Seven quantum particles joined as a network of 11 bonds: bounds from springs

Seven distinguishable particles of mass 1 move in the three-dimensional continuum at zero total momentum. They are bonded along 12, 13, 15, 16, 17, 23, 34, 36, 45, 47, 67, and H = Σpᵢ²/2mᵢ + Σ_bonds v(r), with ħ = 1. Bound the ground-state energy E for v = ln r and v = r.

Bounds are rounded outwards (lower ones down, upper ones up), and the constants in their formulas in the safe direction. Percentages come from the printed numbers.

If the kinetic energy is at least Σap², with each p conjugate to its bond, then E is at least the sum of the lowest levels e(a) of ap² + v. The naive split divides each particle's 1/2m equally among its bonds. Any springs kr²/2 on the bonds give a split that wastes nothing: if their ground state has ⟨r²⟩ = (3/2)D on a bond, then a = kD²/2 and p = Σₗ⟨rₗ·r⟩pₗ/⟨r²⟩ (optimized Hall–Post). In the tables D, a and e are rounded down in turn, and sums count each bond of a row. For k = 1 the normal modes' z = ω² solve (z − 2)(z⁵ − 20z⁴ + 153z³ − 556z² + 951z − 602) = 0, and are 1.56, 2, 3.13, 3.68, 5.26, 6.37, so Σω = ΣD ≈ 11.17.
bonds | naive a | D | a
12 | 1/10 + 1/4 = 7/20 | 1.048047 | 0.549201
13 | 1/10 + 1/8 = 9/40 | 0.878209 | 0.385625
15 | 1/10 + 1/4 = 7/20 | 1.078743 | 0.581843
16 | 1/10 + 1/6 = 4/15 | 0.937635 | 0.439579
17 | 1/10 + 1/6 = 4/15 | 0.955223 | 0.456225
23 | 1/4 + 1/8 = 3/8 | 1.065971 | 0.568147
34 | 1/8 + 1/6 = 7/24 | 1.020051 | 0.520252
36 | 1/8 + 1/6 = 7/24 | 0.986654 | 0.486743
45 | 1/6 + 1/4 = 5/12 | 1.119868 | 0.627052
47 | 1/6 + 1/6 = 1/3 | 1.052862 | 0.554259
67 | 1/6 + 1/6 = 1/3 | 1.024866 | 0.525175

For v = ln r, scaling gives e(a) ≥ 1.04433 + (ln a)/2. The best springs obey k ∝ 1/D, solved by iteration (0.06 s) and rounded.
bond | naive e | e at k = 1 | tuned k | D | a | e
12 | 0.5194 | 0.7446 | 0.8 | 1.16013 | 0.53836 | 0.7347
13 | 0.2985 | 0.5678 | 1 | 0.92581 | 0.42856 | 0.6206
15 | 0.5194 | 0.7735 | 0.75 | 1.23198 | 0.56916 | 0.7625
16 | 0.3834 | 0.6333 | 0.94 | 0.98718 | 0.45802 | 0.6539
17 | 0.3834 | 0.6519 | 0.9 | 1.02401 | 0.47186 | 0.6687
23 | 0.5539 | 0.7616 | 0.78 | 1.18504 | 0.54768 | 0.7432
34 | 0.4282 | 0.7176 | 0.82 | 1.12644 | 0.52023 | 0.7175
36 | 0.4282 | 0.6843 | 0.88 | 1.04870 | 0.48389 | 0.6813
45 | 0.6065 | 0.8109 | 0.71 | 1.30284 | 0.60257 | 0.7910
47 | 0.4950 | 0.7492 | 0.79 | 1.17349 | 0.54394 | 0.7398
67 | 0.4950 | 0.7223 | 0.84 | 1.10542 | 0.51322 | 0.7108
Summing over bonds gives E ≥ 5.1109 (naive), 7.8170 (k = 1) and 7.8240 (tuned k). Parabolas α + 0.519 kr²/2 that touch v lie above it, so envelope theory gives Σα + (3/2)Σω ≤ −0.8901 + 15.2685 × √0.519, and E ≤ 10.1096. A Gaussian with variances sD has ⟨H⟩ ≤ 3.8172/s + 5.5 ln s + 4.5891, so E ≤ 8.0804 at s = 0.694. Write it as exp(−ρ²/4s). Any function of this hyperradius ρ sees at most −0.84827∇² + 11 ln ρ − 10.996 in 18 dimensions, the operator that reproduces those terms, so E ≤ 8.0304.
Thus 7.8240 ≤ E ≤ 8.0304. Relative to ⟨T⟩ = 5.5, the three splits fall short by 53%, 3.9% and 3.8%, and the envelope misses by 38%. Tuning the springs closes 3% of the gap left at k = 1.

For v = r, scaling gives e(a) ≥ 2.3381 a^(1/3). The best springs obey k ∝ 1/√D, solved by iteration (0.06 s) and rounded.
bond | naive e | e at k = 1 | tuned k | D | a | e
12 | 1.647 | 1.91472 | 0.91 | 1.094101 | 0.544660 | 1.90943
13 | 1.422 | 1.70183 | 1 | 0.898974 | 0.404077 | 1.72856
15 | 1.647 | 1.95193 | 0.89 | 1.138721 | 0.577025 | 1.94653
16 | 1.504 | 1.77776 | 0.97 | 0.960404 | 0.447352 | 1.78818
17 | 1.504 | 1.79993 | 0.96 | 0.984155 | 0.464909 | 1.81128
23 | 1.686 | 1.93649 | 0.9 | 1.115182 | 0.559633 | 1.92677
34 | 1.550 | 1.88047 | 0.92 | 1.064032 | 0.520795 | 1.88112
36 | 1.550 | 1.83920 | 0.94 | 1.015447 | 0.484632 | 1.83654
45 | 1.746 | 2.00123 | 0.87 | 1.191591 | 0.617651 | 1.99118
47 | 1.621 | 1.92058 | 0.9 | 1.104079 | 0.548545 | 1.91396
67 | 1.621 | 1.88638 | 0.92 | 1.061586 | 0.518403 | 1.87824
Summing over bonds gives E ≥ 17.498 (naive), 20.61052 (k = 1) and 20.61179 (tuned k). Parabolas α + 0.818 kr²/2 that touch v lie above it, so envelope theory gives Σα + (3/2)Σω ≤ 7.277 + 16.093 × √0.818, and E ≤ 21.833. A Gaussian with variances sD has ⟨H⟩ ≤ 4.02322/s + 18.0342 √s, so E ≤ 20.671 at s = 0.584. Functions of its hyperradius see at most −0.894049∇² + 4.31013 ρ in 18 dimensions, so E ≤ 20.658.
Thus 20.61179 ≤ E ≤ 20.658. Relative to the best upper bound, the three splits fall short by 15%, 0.23% and 0.22%, and the envelope misses by 5.7%. Tuning the springs closes 3% of the gap left at k = 1.